Closed walks for free fermions on an infinite decorated chain of five sites per cell

Each site has one fermion mode, and the number of particles is free. H is the sum of h over all shifts of the site numbers by multiples of 5. Enclose the ground-state energy per cell, e₀, for
  (a) h = (−c₁†c₃ − 2c₂†c₄ − 2c₂†c₆ − 2c₃†c₄ − 2c₄†c₅ − 2c₅†c₆ + h.c.)
  (b) h = (−2c₁†c₃ − 2c₂†c₄ + c₂†c₆ − c₃†c₄ − 2c₄†c₅ + c₅†c₆ + h.c.)
  (c) h = (−c₁†c₃ − c₂†c₄ − 2c₂†c₆ − c₃†c₄ − c₄†c₅ − 2c₅†c₆ + h.c.)

Bounds, including intermediate ones, are rounded outwards (lower ones down, upper ones up). Percentages come from the rounded numbers as printed.

(a) Let T be the one-particle matrix, with traces per cell. Filling its negative levels gives e₀ = (tr T − S)/2, with S = tr |T|. S is bounded through the traces of powers of T, which are sums over closed walks. Here tr T = 0. Applied to each site's unit vector, T, T² and T³ give the nonzero amplitudes (with × marking repeats)
  site 1: {−2 ×2, −1}, {2, 8, 9}, {−34 ×2, −16, −13, −4 ×2}
  site 2 (and 5, in another order): {−2 ×2}, {2, 4, 8 ×2}, {−40, −34, −4 ×2}
  site 3: {−2, −1}, {2 ×2, 4 ×2, 5}, {−26, −16, −13, −8}
  site 4: {−2 ×3}, {2, 8, 12}, {−40 ×2, −26, −8, −4 ×2}
Their squared norms add up to tr T² = 9 + 2·8 + 5 + 12 = 42, tr T⁴ = 149 + 2·148 + 65 + 212 = 722 and tr T⁶ = 2769 + 2·2788 + 1165 + 3972 = 13482. By Hölder's inequality, √((tr T²)³/tr T⁴) ≤ S ≤ √(n tr T²) for n sites. That is √(42³/722) ≤ S ≤ √(5·42), or 10.1299 ≤ S ≤ 14.4914.

By the rows' sums of absolute values, every level has a size x between 0 and 6. Sum over the levels a polynomial that is nonnegative there, and whose only odd power is x:
  (2x − 5)²(6 − x)(x + 11) = −4x⁴ + 339x² − 1445x + 1650, so S ≤ (−4·722 + 339·42 + 1650·5)/1445 = 3920/289 ≤ 13.5641
  (x² − 6x + 6)²(x² + 12x + 42) = x⁶ − 54x⁴ + 1188x² − 2592x + 1512, so S ≤ (13482 − 54·722 + 1188·42 + 1512·5)/2592 = 1775/144 ≤ 12.3264
  x(x − 4)²(6 − x)(7x² + 98x + 400) = −7x⁶ + 524x⁴ − 16192x² + 38400x, so S ≥ (7·13482 − 524·722 + 16192·42)/38400 ≥ 10.3153
Finally, e₀ = −S/2.

Hence −6.1632 ≤ e₀ ≤ −5.1576, a gap of 19% of the upper bound's depth below the spectrum's mean (at 0). A grid of wavevectors gives −5.737 (uncertified).

(b) Here tr T = 0. Applied to each site's unit vector, T, T² and T³ give the nonzero amplitudes
  site 1: {−2, 1 ×2}, {−4, 2, 6}, {−14, −4 ×2, 4, 14 ×2}
  site 2 (and 5): {−2, 1}, {−2, 2, 5 ×2}, {−22, −4, 2, 14}
  site 3: {−2, −1}, {−2 ×2, 2 ×2, 5}, {−14, −13, 4, 8}
  site 4: {−2 ×2, −1}, {−4, 2, 9}, {−22 ×2, −13, 2 ×2, 8}
So tr T² = 6 + 2·5 + 5 + 9 = 30, tr T⁴ = 56 + 2·58 + 41 + 101 = 314 and tr T⁶ = 636 + 2·700 + 445 + 1209 = 3690. By Hölder's inequality, √(30³/314) ≤ S ≤ √(5·30), or 9.2729 ≤ S ≤ 12.2475.

Now x ≤ 5:
  (x − 2)²(5 − x)(x + 9) = −x⁴ + 57x² − 196x + 180, so S ≤ (−314 + 57·30 + 180·5)/196 = 82/7 ≤ 11.7143
  (x² − 5x + 5)²(x² + 10x + 30) = x⁶ − 35x⁴ + 575x² − 1250x + 750, so S ≤ (3690 − 35·314 + 575·30 + 750·5)/1250 = 10.96
  x(x − 3)²(5 − x)(11x² + 121x + 384) = −11x⁶ + 518x⁴ − 9531x² + 17280x, so S ≥ (11·3690 − 518·314 + 9531·30)/17280 ≥ 9.4831
Finally, e₀ = −S/2.

Hence −5.48 ≤ e₀ ≤ −4.7415, a gap of 16% of the upper bound's depth below the spectrum's mean (at 0). A grid of wavevectors gives −5.143.

(c) Here tr T = 0. Applied to each site's unit vector, T, T² and T³ give the nonzero amplitudes
  site 1: {−2 ×2, −1}, {1, 4, 9}, {−22 ×2, −10, −4, −1 ×2}
  site 2 (and 5): {−2, −1}, {1, 2, 5 ×2}, {−22, −11, −2, −1}
  site 3: {−1 ×2}, {1 ×2, 2 ×3}, {−10, −4 ×3}
  site 4: {−1 ×3}, {1, 3, 4}, {−11 ×2, −4 ×2, −2 ×2}
So tr T² = 9 + 2·5 + 2 + 3 = 24, tr T⁴ = 98 + 2·55 + 14 + 26 = 248 and tr T⁶ = 1086 + 2·610 + 148 + 282 = 2736. By Hölder's inequality, √(24³/248) ≤ S ≤ √(5·24), or 7.4660 ≤ S ≤ 10.9545.

Now x ≤ 5:
  (x − 2)²(5 − x)(x + 9) = −x⁴ + 57x² − 196x + 180, so S ≤ (−248 + 57·24 + 180·5)/196 = 505/49 ≤ 10.3062
  (2x² − 8x + 5)²(2x² + 16x + 37) = 8x⁶ − 196x⁴ + 1878x² − 2560x + 925, so S ≤ (8·2736 − 196·248 + 1878·24 + 925·5)/2560 ≤ 8.9754
  x(x − 3)²(5 − x)(11x² + 121x + 384) = −11x⁶ + 518x⁴ − 9531x² + 17280x, so S ≥ (11·2736 − 518·248 + 9531·24)/17280 ≥ 7.5449
Finally, e₀ = −S/2.

Hence −4.4877 ≤ e₀ ≤ −3.7724, a gap of 19% of the upper bound's depth below the spectrum's mean (at 0). A grid of wavevectors gives −4.238.